Stability against breakup of charges (+3, −2, −2, −2, +3) of masses (2, 2, 2, 2, 1)

Five point charges move in continuous three-dimensional space, with H = Σ pᵢ²/2mᵢ + Σᵢ<ⱼ qᵢqⱼ/rᵢⱼ and ħ = 1. Particles 1 to 5 have charges +3, −2, −2, −2, +3 and masses 2, 2, 2, 2, 1. E is the bottom of the spectrum, at zero total momentum. No exclusion principle is imposed, as if identical particles were bosons or all had different internal states. Labels such as 12 name groups of particles. Is there a bound state, and by how much?

All bounds are rounded outwards (lower ones down, upper ones up). Percentages come from the printed numbers and, except the first trial function's, are rounded down.

By the HVZ theorem the continuum starts at the lowest breakup into two fragments. A trial energy proves binding only against lower bounds on those. A fragment with no attraction counts as 0, and a pair with attraction −g/r and ν = 1/mᵢ + 1/mⱼ has −g²/(2ν). Triples are bounded below by a verified local energy (Barta) or by their pairs, and quadruples by a splitting into triples. Upper bounds come from Gaussians or from their own breakups. Rounded outwards:
12, 13, 14: g = 6, ν = 1, energy −18
25, 35, 45: g = 6, ν = 1.5, energy −12
123, 124, 134: [−23.564, −23.515], at least 30% below its pair 12
125, 135, 145: [−18.027, −18.000], not shown to be below its pair 12
235, 245, 345: [−16.034, −15.996], at least 33% below its pair 25
1234: [−27.039, −23.515]
1235, 1245, 1345: [−34.005, −30.000]
2345: [−18.313, −15.996]

The breakups, up to symmetry, are:
fragments | their charges | energy
123 + 45 | −1, +1 | [−35.564, −35.515]
235 + 14 | −1, +1 | [−34.034, −33.996]
1235 + 4 | +2, −2 | [−34.005, −30.000]
1234 + 5 | −3, +3 | [−27.039, −23.515]
125 + 34 | +4, −4 | [−18.027, −18.000]
2345 + 1 | −3, +3 | [−18.313, −15.996]
234 + 15 | −6, +6 | 0
The lowest is 123 + 45. If the lowest breakup has oppositely charged fragments, their 1/r tail binds them. Here every breakup is of that type. So the system is bound whatever a trial function gives.

A first trial function is exp(−Σ aᵢⱼrᵢⱼ²), with a₁₂ = a₁₃ = a₁₄ = 3.9, a₂₅ = a₃₅ = a₄₅ = 1.3 and the rest zero. Its kinetic energy is (3/2)Σaν ≈ (3/2)(3 × 3.9 × 1 + 3 × 1.3 × 1.5) ≈ 26.3. Each ⟨1/r⟩ is √(8/(πΩ)), where Ω is the pair's resistance in a network of conductances aᵢⱼ: Ω₁₂ = Ω₁₃ = Ω₁₄ = 0.2137, Ω₁₅ = 0.3419, Ω₂₃ = Ω₂₄ = Ω₃₄ = 0.3846, Ω₂₅ = Ω₃₅ = Ω₄₅ = 0.3846. The potential energy is −18 × 3.452 + 9 × 2.729 + 12 × 2.573 − 18 × 2.573 ≈ −53.0. The total, about −26.7, is 25% short of −35.564.

Sums of such Gaussians, symmetrized and with every aᵢⱼ locally optimized as a random search adds terms, under a growing cap on their widths, give in ball arithmetic the upper bounds U. Margins are relative, and rounded down.
Gaussians | U | margin below −35.564 | below −35.515 (no proof) | seconds
1 | −33.5 | −5.81% | −5.68% | 0.02
4 | −37.9 | 6.56% | 6.71% | 0.09
12 | −39.4 | 10.7% | 10.9% | 0.6
35 | −39.754 | 11.7% | 11.9% | 1.8
100 | −39.818 | 11.9% | 12.1% | 6.1
300 | −39.826 | 11.9% | 12.1% | 41

U first passes −35.564 with four Gaussians. The system is bound, by at least 4.26. A separate splitting of H into triples gives E ≥ −52.61, so the binding energy is at most 17.1.

In the last trial state (⟨1/r⟩ is rounded so as to raise the energy, and ⟨r⟩ is uncertified):
pairs | qᵢqⱼ | ⟨1/r⟩ | ⟨r⟩ | ⟨r⟩ of the pair alone
12, 13, 14 | −6 | 4.1576 | 0.384 | 0.250
15 | +9 | 2.3767 | 0.530 | –
23, 24, 34 | +4 | 2.5667 | 0.505 | –
25, 35, 45 | −6 | 3.1669 | 0.466 | 0.375